Metropolis dynamics of binary sequences without 1001

Each site of an infinite chain holds 0 or 1. There may be no string 1001. All allowed configurations have equal weight. Each site flips at the rate min(1, new weight/old weight). Bound the generator's gap Δ in equilibrium.

All bounds are rounded outwards (lower ones down, upper ones up). The percentage width comes from the printed bounds, as does the percentage after “at least”, which is rounded down.

Minus the generator is H = Σhᵢ, where hᵢ flips site i (the dot), and is a projector times the sum g of its two rates:
context | 0 → 1 | 1 → 0 | g
000·000 000·010 000·011 000·100 000·101 000·110 000·111 001·000 001·100 001·101 001·110 001·111 010·000 010·010 010·011 011·000 and 17 more | 1 | 1 | 2
Elsewhere its value is forced.
The moves connect all fillings of 3 or more sites, so only constants are invariant.

On 2 free sites (in parentheses) between fixed ones, the nonzero blocks of H are
000(00,01,10,11)000 (and 8 more with this spectrum): [[2,−1,−1,0], [−1,2,0,−1], [−1,0,2,−1], [0,−1,−1,2]], eigenvalues 0, 2 (×2), 4
000(00,10)001 (and 13 more with this spectrum): [[1,−1], [−1,1]], eigenvalues 0, 2
000(00,01,11)010 (and 35 more with this spectrum): [[1,−1,0], [−1,2,−1], [0,−1,1]], eigenvalues 0, 1, 3

On 3 free sites, the slowest blocks of H are
001(000,011,100,101,111)010 (and 15 more with this spectrum): [[1,0,−1,0,0], [0,1,0,0,−1], [−1,0,2,−1,0], [0,0,−1,2,−1], [0,−1,0,−1,2]], characteristic polynomial x(x² − 3x + 1)(x² − 5x + 5), eigenvalues 0, (3 − √5)/2, (5 − √5)/2, (3 + √5)/2, (5 + √5)/2
001(000,010,011,101,110,111)100 (and 15 more with this spectrum): [[1,−1,0,0,0,0], [−1,3,−1,0,−1,0], [0,−1,2,0,0,−1], [0,0,0,1,0,−1], [0,−1,0,0,2,−1], [0,0,−1,−1,−1,3]], characteristic polynomial x(x − 2)(x² − 4x + 2)(x² − 6x + 6), eigenvalues 0, 2 − √2, 3 − √3, 2, 2 + √2, …
010(000,001,100,101,111)010 (and 3 more with this spectrum): [[2,−1,−1,0,0], [−1,2,0,−1,0], [−1,0,2,−1,0], [0,−1,−1,3,−1], [0,0,0,−1,1]], characteristic polynomial x(x − 2)(x³ − 8x² + 18x − 10), eigenvalues 0, 0.830, 2, 2.69, 4.48

The transfer matrix on 000, 001, 010, 011, 100, 101, 110, 111 is [[1,1,0,0,0,0,0,0], [0,0,1,1,0,0,0,0], [0,0,0,0,1,1,0,0], [0,0,0,0,0,0,1,1], [1,0,0,0,0,0,0,0], [0,0,1,1,0,0,0,0], [0,0,0,0,1,1,0,0], [0,0,0,0,0,0,1,1]]. From x⁴(x⁴ − 2x³ + x − 1) = 0 its top eigenvalue is 1.867, with left vector (1, 0.5357, 0.7513, 0.7513, 0.8668, 0.8668, 0.8668, 0.8668) and right (1, 0.8668, 0.7513, 0.8668, 0.5357, 0.8668, 0.7513, 0.8668). Unrounded, these give P(0000) = 0.101, P(0001) = 0.0876, P(0010) = 0.0407, P(0011) = 0.0469, P(0100) = 0.0407, P(0101) = 0.0658, P(0110) = 0.0571, P(0111) = 0.0658, P(1000) = 0.0876, P(1010) = 0.0658, P(1011) = 0.0760, P(1100) = 0.0469, P(1101) = 0.0760, P(1110) = 0.0658, P(1111) = 0.0760, which add up to 1 before rounding.

Upper bounds. A test function Σₓe^(ikx)uₓ gives Δ ≤ f/S, its Dirichlet form over its variance, per site. Below, [w] is 1 where the string w occurs and 0 elsewhere. For u = [0] at k = π, f sums probability × rate × |change|² over one direction of each move that contributes: 0(1→0)0 0.1065 × 1 × 1; 00(1→0)1 0.04695 × 1 × 1; 1(1→0)00 0.04695 × 1 × 1; 1(1→0)1 0.1418 × 1 × 1. S is the Fourier sum of the covariances at all distances, and both come from unrounded values. The best few distinct bounds from each length of string, with k the best multiple of π/2 or π/3 for each u:
u | mean | covariance at distance 0, 1, … | k | S | f | Δ ≤
[0] | 0.506 | 0.250, 0.0205, 0.0394 | π | 0.333 | 0.342 | 1.03
[00] | 0.276 | 0.200, 0.112, 0.0247 | 0 | 0.440 | 0.520 | 1.19
[01] | 0.229 | 0.177, −0.0526, 0.0132 | π | 0.360 | 0.436 | 1.22
[000] | 0.189 | 0.153, 0.0655, 0.0185 | 0 | 0.295 | 0.476 | 1.62
[001] | 0.0876 | 0.0800, −0.00768, −0.00768 | 0 | 0.0344 | 0.0562 | 1.64
[0001] | 0.0876 | 0.0800, −0.00768, −0.00768, −0.00768 | 0 | 0.0344 | 0.0562 | 1.64
Optimizing u on 4, 5, 6, 7, 9 sites (7, 13, 24, 45, 157 parameters, 0.3 s) gives Δ ≤ 0.721, 0.710, 0.695, 0.690, 0.689 at k = 0.

Lower bounds. Let εₘ be the least nonzero level of m consecutive terms with the worst fixed boundary. Terms more than 3 apart commute, so their products are ≥ 0, and ‖h‖ ≤ 2. Squaring the block and adding its translates, as Knabe did, then gives Δ ≥ (mεₘ − 3² × 2)/(m − 3), which no length below makes positive. More flexibly, a semidefinite program makes Σᵢⱼhᵢhⱼ/(m − |i − j|) − γΣhᵢ/m + Y⊗1 − 1⊗Y ≥ 0 on the block, where Y acts on the excited states of m − 1 terms, within each class of strings that they connect. Over all translates Y cancels and only distant products are missing, so H² ≥ γH and Δ ≥ γ.
m | largest matrix | εₘ ≥ | that boundary | unknowns in Y | γ | seconds
4 | 15 | 0.4599 | 001…010 | 769 | 0.553 | 0.6
5 | 28 | 0.4658 | 010…010 | 2951 | 0.648 | 7
6 | 52 | 0.5286 | 001…010 | – | not run | 0.04
7 | 97 | 0.5434 | 010…010 | – | not run | 0.1
8 | 181 | 0.5569 | 010…001 | – | not run | 0.4

What mattered at m = 4. Each version of that inequality is limited by a worst block state (uncertified), whose products at distance 0, 1, … add up to about the best γ, in units of its energy. With Y = 0 it has 39, 11, 11, 39% of its energy on successive terms (averaged over degenerate states), whereas Y forces equal shares.
version | % of its energy in the leading contexts | products by distance | γ
Y = 0 | 000·010: 17, 000·011: 17, 010·000: 17, 110·000: 17, the rest: 32 | 2.000, −0.653, −0.029, −2.691 | none
full | 110·011: 30, 101·101: 8, 010·011: 7, 110·010: 7, the rest: 48 | 2.000, −1.242, −0.452, 0.248 | 0.553

So 0.648 ≤ Δ ≤ 0.689, a width of 6.0% of the upper bound. The level ε₈ ≤ 0.5570, with 14, 20, 9, 7, 7, 9, 20, 14% of its energy on successive terms (averaged over its degenerate states), lies at least 14% below Δ: the ends put it inside the bulk gap.